The number of promoted electrons in 1,2-azaborine from density matrices under an energy cap

1,2-Azaborine, C₄H₆BN, is the planar ring NH–BH–CH–CH–CH–CH, numbered 1 to 6 in that order. The ring atoms lie on a circle in the yz plane, with z pointing from its centre to N1 and numbers increasing from +z towards +y, and outside bonds are radial. It has N1–B2 = 1.44, B2–C3 = 1.52, C3–C4 = 1.38, C4–C5 = 1.42, C5–C6 = 1.37, C6–N1 = 1.36, N–H = 1.01, B–H = 1.19 and C–H = 1.09 Å. Ĥ is the Coulomb Hamiltonian of 6 π electrons (36 more are frozen) in 6 orbitals: π₁² π₂² π₃² of Hartree–Fock (RHF) in cc-pVDZ, and the 3 virtual π combinations closest to the STO-3G space. Its rounded integrals define a finite-basis problem, not the continuum one. Energies are in mEh, with totals counted from E(RHF) = −234.153 Eh. The Fock levels are π₁ −533 (47% on N1), π₂ −390 (36% on C4), π₃ −299 (30% on C3), π₄ 212 (30% on C4), π₅ 279 (42% on B2) and π₆ 458. Percentages are uncertified weights of orbitals on atoms and, below, of vectors in excitations i → a of the RHF determinant (only the largest are listed).

ψ is the lowest of 175 ¹A′ states (in Cs), and A is the number of promoted electrons, the total occupation of the orbitals that RHF leaves empty. Operators are projected on these states. Enclose ⟨A⟩ in ψ by semidefinite programs over the 372 elements of the one- and two-electron density matrices, given the electron number N, the spin S and an upper bound U on the energy. Bounds are rounded outwards. Widths are taken from the printed bounds; other table entries, intermediate steps and diagnostics use unrounded values.

The one-electron matrix of A has the rounded eigenvalues 0 (×3), 1 (×3). Filling the unrounded ones from either end with 3 pairs gives A₋ = 0 ≤ A ≤ A₊ = 6. Every state has ⟨O†O⟩ ≥ 0 for O ~ aa (D), a†a† (Q) and a†a (G), and ⟨O†O + OO†⟩ ≥ 0 for aaa (T1) and a†aa (T2). For O ~ a†a that keep its spin and spatial symmetry, the eigenstate ψ also obeys 15 Brillouin equations ⟨[Ĥ, O]⟩ = 0 (B) and, being the lowest, stability, ⟨[O†, [Ĥ, O]]⟩ ≥ 0 (St). So ⟨A⟩ lies between the extremes of A over all density matrices that pass these tests and have ⟨Ĥ⟩ ≤ U; no gap is needed. With U = −53.03, from full CI, verified dual solutions give these intervals, whose widths are in units of 0.139, the distance from RHF's 0 to the uncertified true 0.139:
conditions | largest block | seconds | energy ≥ | ⟨A⟩ | width
D and occupations ≤ 2 | 21 | 0.48 | −1143 | [A₋, 3.89] | 28
DQ | 21 | 0.73 | −190 | [0.01, 3.17] | 23
DQG | 36 | 1.5 | −60.9 | [0.06, 0.30] | 1.7
DQG + B | 36 | 1.3 | −60.9 | [0.06, 0.30] | 1.7
DQG + T1 + T2 | 216 | 27 | −53.21 | [0.124, 0.158] | 0.24
DQG + T1 + T2 + B | 216 | 25 | −53.21 | [0.124, 0.158] | 0.24

B removes under 3% of the DQG width. It cannot raise the energy bound, since the relaxed set is closed under orbital rotations. T1 and T2 take the distance from that bound to U from 7.87 to 0.18, for which a square-root law predicts a width of 0.24×√(0.18/7.87) ≈ 0.036; it is 0.034. Keeping occupations between 0 and 2, DQG + B gives [0.05, 0.37] without D, [0.05, 0.35] without Q and [0.01, 3.16] without G.

On states of this N and S, with the squares O†O sorted by O's spin, the DQG certificates read, with rounded multipliers, A − 0.06 ⪰ 0.00471(U − Ĥ) + squares, whose mean in ψ includes 38% from triplet G, 30% from singlet G and 13% from singlet D; and 0.30 − A ⪰ 0.0104(U − Ĥ) + squares, whose mean in ψ includes 37% from singlet G, 26% from triplet G and 19% from singlet D. DQG's extreme one-electron density matrices (uncertified) differ most in:
element | of A | at the minimum | in ψ | at the maximum
π₃ | 0 | 1.972 | 1.933 | 1.854
π₄ | 1 | 0.028 | 0.068 | 0.146
π₅ | 1 | 0.021 | 0.045 | 0.100
π₂ | 0 | 1.978 | 1.951 | 1.898
The minimum has |⟨[Ĥ, O]⟩| = 5.9 for the rotation of π₁ into π₄, and a violated doublet T2 condition, led by a†(π₅) a(π₆) a(π₃). The maximum has |⟨[Ĥ, O]⟩| = 10 for the rotation of π₂ into π₄, and a violated doublet T2 condition, led by a†(π₆) a(π₅) a(π₄).

Looser caps give these intervals, beside the extremes over genuine states under the same cap:
cap U | all ¹A′ states (uncertified) | DQG | DQG + B | DQG + B + St
none | – | [A₋, A₊] | [A₋, 5.58] | [A₋, 3.30]
0 (RHF) | [0.00, 0.57] | [A₋, 0.66] | [A₋, 0.66] | [A₋, 0.66]
−50.7 (CISD) | [0.09, 0.21] | [0.05, 0.33] | [0.05, 0.33] | [0.05, 0.33]
−53.03 (full CI) | [0.1354, 0.1435] | [0.06, 0.30] | [0.06, 0.30] | [0.06, 0.30]

With no cap, B and St leave 55% of DQG's interval, and B alone 93%. Every other configuration has A ≥ 1, so the RHF determinant has a weight of at least 0.842 in ψ.